Sums of squares for a spin-½ chain with XIZ, ZIX, YXY and Z terms

Each site n ∈ ℤ has a spin ½, with Pauli matrices Xₙ, Yₙ, Zₙ, and

H = Σₙ [XₙZₙ₊₂ + ZₙXₙ₊₂ − 0.75 YₙXₙ₊₁Yₙ₊₂ + 0.25 Zₙ].

Bound the ground-state energy per site, e, by writing H as a constant plus squares.

Bounds are rounded outwards (lower ones down, upper ones up), but values after ≈ are rounded to the nearest. Gaps come from the printed numbers.

Term by term, e ≥ −3. Anticommuting terms do better, with a term shared among its translates where that helps: (Z₁X₃ − 0.75Y₃X₄Y₅ + 0.25Z₃)² = 1.625 and (0.5X₁Z₃ + 0.5X₃Z₅)² = 0.5, so e ≥ −√1.625 − √0.5 ≥ −1.982.

A square A†A has a nonnegative mean, and a Pauli string's lies in [−1, 1]. Write ≃ for equality once summed over translates.
A = 12 − 2X₃ + 2Z₃ − 3Y₁Y₃ + 6X₃Z₅ + 6Z₃X₅ − 4Y₁X₂Y₃ has A†A = 249 + 24X₂ − 48X₃ + 48Z₃ + 24X₅ − 24Z₅ − 72Y₁Y₃ + 144X₃Z₅ + 72Y₃Y₅ + 144Z₃X₅ − 96Y₁X₂Y₃ ≃ 249 + 24Z₁ + 144X₁Z₃ + 144Z₁X₃ − 96Y₁X₂Y₃.
The summand of H is then ≃ (1/144) A†A − 83/48 + (1/12) Z₁ − (1/12) Y₁X₂Y₃, so e ≥ −83/48 − 1/12 − 1/12 = −91/48 ≈ −1.8958.

Matrix-product states of bond dimension χ give e ≤ −1.396 (χ = 2), −1.588 (χ = 4), −1.598 (χ = 8) and −1.599 (χ = 16 to 32). The best product state found has −1.181, which puts the correlation energy at about 0.418. Gaps to −1.599 below are fractions of that.

A semidefinite program finds the best squares built from all strings, of limited length, in a window of sites, with leftover terms of H bounded by their size:

most factors | most sites spanned | window | strings | e ≥ | gap | time
1 | 1 | 4 | 13 | −2.766 | 279% | 0.01 s
1 | 1 | 12 | 37 | −2.762 | 278% | 0.02 s
2 | 2 | 4 | 40 | −2.214 | 147% | 0.02 s
2 | 2 | 10 | 112 | −2.154 | 133% | 0.3 s
2 | 3 | 6 | 100 | −1.723 | 30% | 0.2 s
3 | 3 | 4 | 112 | −2.214 | 147% | 0.2 s
3 | 3 | 6 | 208 | −1.681 | 20% | 2 s
2 | 3 | 10 | 184 | −1.676 | 18% | 2 s

So −1.676 ≤ e ≤ −1.599. The lower bound comes from the row (2, 3, 10), by a separate certificate that is not printed. The row (2, 3, 6) falls from −1.723 to −1.769 when the squares may not use Yₙ anywhere, −1.761 without XₙXₙ₊₂, −1.760 without ZₙZₙ₊₂, −1.749 without Xₙ, −1.741 without Zₙ, −1.737 without YₙXₙ₊₁, −1.731 without XₙYₙ₊₂ and −1.731 without YₙXₙ₊₂. Other strings, which it uses no more than these, were not tested.

uncertified mean | best row's optimum | trial state
XₙZₙ₊₂ | −0.621 | −0.607
ZₙXₙ₊₂ | −0.621 | −0.607
YₙXₙ₊₁Yₙ₊₂ | 0.454 | 0.342
Zₙ | −0.373 | −0.518